Casimir inequalities for a spin-1 Heisenberg strip with three sites, two squares and four pentagons per cell

Each cell n ∈ ℤ has spins aₙ, bₙ and cₙ of length 1 (ħ = 1), and

H = Σₙ [2 (aₙ·cₙ + aₙ·aₙ₊₁ + bₙ·cₙ₊₁) − 3 (aₙ·bₙ₊₁ + bₙ·bₙ₊₁ + cₙ·aₙ₊₂)].

Bound the ground-state energy per cell, e, in exact rationals by adding angular momenta.

Bounds and percentage ranges are rounded outwards (lower ends down, upper ends up), but a fraction's decimal after ≈ is rounded to the nearest. The gap and percentages come from the printed bounds.

Averaged over n, let x = ⟨aₙ·cₙ⟩, y = ⟨aₙ·aₙ₊₁⟩, z = ⟨aₙ·bₙ₊₁⟩, u = ⟨bₙ·bₙ₊₁⟩, v = ⟨bₙ·cₙ₊₁⟩ and w = ⟨cₙ·aₙ₊₂⟩, so that e = 2x + 2y − 3z − 3u + 2v − 3w. A block here is two groups of spins, with one coupling inside each and one between them. The pairs in a group of total length A add up to [A(A + 1) − Σs(s + 1)]/2, and groups of lengths A ≥ B have a scalar product in [−B(A + 1), AB]. A block's lowest level is a linear inequality on the means, and a linear program combines these.

Single bonds give x ≥ −2, y ≥ −2, z ≤ 1, u ≤ 1, v ≥ −2 and w ≤ 1, so e ≥ −4 − 4 − 3 − 3 − 4 − 3 = −21.

Blocks of three spins:
- c₂·(b₁ + a₂) ≥ −1×(2 + 1), so x + v ≥ −3 (the last optimum had −4).
- a₂·(a₁ + a₃) ≥ −1×(2 + 1), so y ≥ −3/2 (was −2).
Then e = 2(x + v) + 2y − 3z − 3u − 3w ≥ −6 − 3 − 3 − 3 − 3 = −18. An optimal point is x = −1, y = −3/2, z = 1, u = 1, v = −2, w = 1. Such blocks of four, five or six gain nothing in x, y, z, u, v and w alone.

Bring in the uncoupled p = ⟨aₙ·bₙ⟩, which must cancel in the end:
- With a₁ + a₂ of length 0, 1 or 2, −b₂·(a₁ + a₂) + a₁·a₂ is at least 0 − 2 = −2, −1 − 1 = −2 or −2 + 1 = −1, so y − z − p ≥ −2.
- With a₁ + b₁ of length 0, 1 or 2, −2 b₂·(a₁ + b₁) + a₁·b₁ is at least 0 − 2 = −2, −2 − 1 = −3 or −4 + 1 = −3, so −2z − 2u + p ≥ −3.
Then e = 2(x + v) + y + (y − z − p) + (−2z − 2u + p) − u − 3w ≥ −6 − 3/2 − 2 − 3 − 1 − 3 = −33/2 = −16.5. An optimal point is x = −1, y = −3/2, z = 1/2, u = 1, v = −2, w = 1, p = 0.

Bring in the uncoupled q = ⟨bₙ·aₙ₊₁⟩, which must cancel in the end:
- With b₁ + a₂ of length 0, 1 or 2, 2 c₂·(b₁ + a₂) + b₁·a₂ is at least 0 − 2 = −2, −4 − 1 = −5 or −6 + 1 = −5, so 2x + 2v + q ≥ −5.
- With a₂ + b₂ of length 0, 1 or 2, −2 b₁·(a₂ + b₂) + a₂·b₂ is at least 0 − 2 = −2, −2 − 1 = −3 or −4 + 1 = −3, so −2u + p − 2q ≥ −3.
Then e = (2x + 2v + q) + (2/3)y + (4/3)(y − z − p) + (5/6)(−2z − 2u + p) − (1/3)u + (1/2)(−2u + p − 2q) − 3w ≥ −5 − 1 − 8/3 − 5/2 − 1/3 − 3/2 − 3 = −16. An optimal point is x = −1, y = −3/2, z = 1/2, u = 1, v = −7/4, w = 1, p = 0, q = 1/2.

All two-group blocks of up to six among nine consecutive spins (ordered a₁, b₁, c₁, a₂, …), with 24 unknowns, give e ≥ −14.3723 from 21 inequalities, a separate certificate that is not printed. The uncoupled p and q were picked with hindsight, by trying subsets of the means in this program's certificate.

From above, take products of blocks in which two groups at full length are coupled to their least total spin. The projection theorem gives the moments, and a bond between blocks has their product. Periods of 1, 2 and 3 cells were searched.
- Single spins, repeated every three cells: point a₁, c₂, c₃ up and b₁, c₁, a₂, b₂, a₃, b₃ down. Then x = −1, y = (−2×1 + 1)/3 = −1/3, z = (−1 + 2×1)/3 = 1/3, u = 1, v = (−2×1 + 1)/3 = −1/3 and w = (2×1 − 1)/3 = 1/3, so e ≤ −25/3 ≈ −8.3333.
- Pairs: nothing lower was found.
- Up to four spins, repeated every three cells: couple a₁ + c₂ (spin 2) with a₂ to total spin 1, pointing up, so that, for example, ⟨a₁·a₂⟩ = −3/2, ⟨aᶻ₁⟩ = 3/4 and ⟨aᶻ₂⟩ = −1/2; couple c₁ + b₂ + a₃ (spin 3) with c₃ to total spin 2, pointing down, so that, for example, ⟨c₁·c₃⟩ = −4/3, ⟨cᶻ₁⟩ = −8/9 and ⟨cᶻ₃⟩ = 2/3; point b₁, b₃ down. Then x = (−2/3 − 3/2 − 4/3)/3 = −7/6, y = (−3/2 + 4/9 − 2/3)/3 = −31/54, z = (−2/3 + 1/2 + 8/9)/3 = 13/54, u = (2×8/9 + 1)/3 = 25/27, v = (−3/4 − 4/3 + 8/9)/3 = −43/108 and w = (1 + 9/16 − 1/3)/3 = 59/144, so e ≤ −1297/144 ≈ −9.0069.

Numerically, locally translation-invariant density matrices on 7 spins certify e ≥ −12.257 (0.7 s for the best cluster tried), and a matrix-product state of bond dimension 32 certifies e ≤ −10.830 (3 s). The gap between the rational bounds −14.3723 (from all two-group blocks) and −1297/144 is 5.365, about 50% of |e| ≈ 10.830. By the numerical bounds, the rational lower bound's own error is 39 to 67% of that gap.

The matrix-product state has x = −1.053, y = −0.546, z = 0.493, u = 0.772, v = −0.937, w = 0.654, p = −0.020 and q = 0.264 (uncertified). Its excess over −16, which includes its own error, is the sum of each inequality's slack times its multiplier:

inequality | slack | multiplier | product
2x + 2v + q ≥ −5 | 1.284 | 1 | 1.284
y ≥ −3/2 | 0.954 | 2/3 | 0.636
y − z − p ≥ −2 | 0.981 | 4/3 | 1.308
−2z − 2u + p ≥ −3 | 0.450 | 5/6 | 0.375
u ≤ 1 | 0.228 | 1/3 | 0.076
−2u + p − 2q ≥ −3 | 0.908 | 1/2 | 0.454
w ≤ 1 | 0.346 | 3 | 1.038

These products, from the rounded means, add up to 5.171.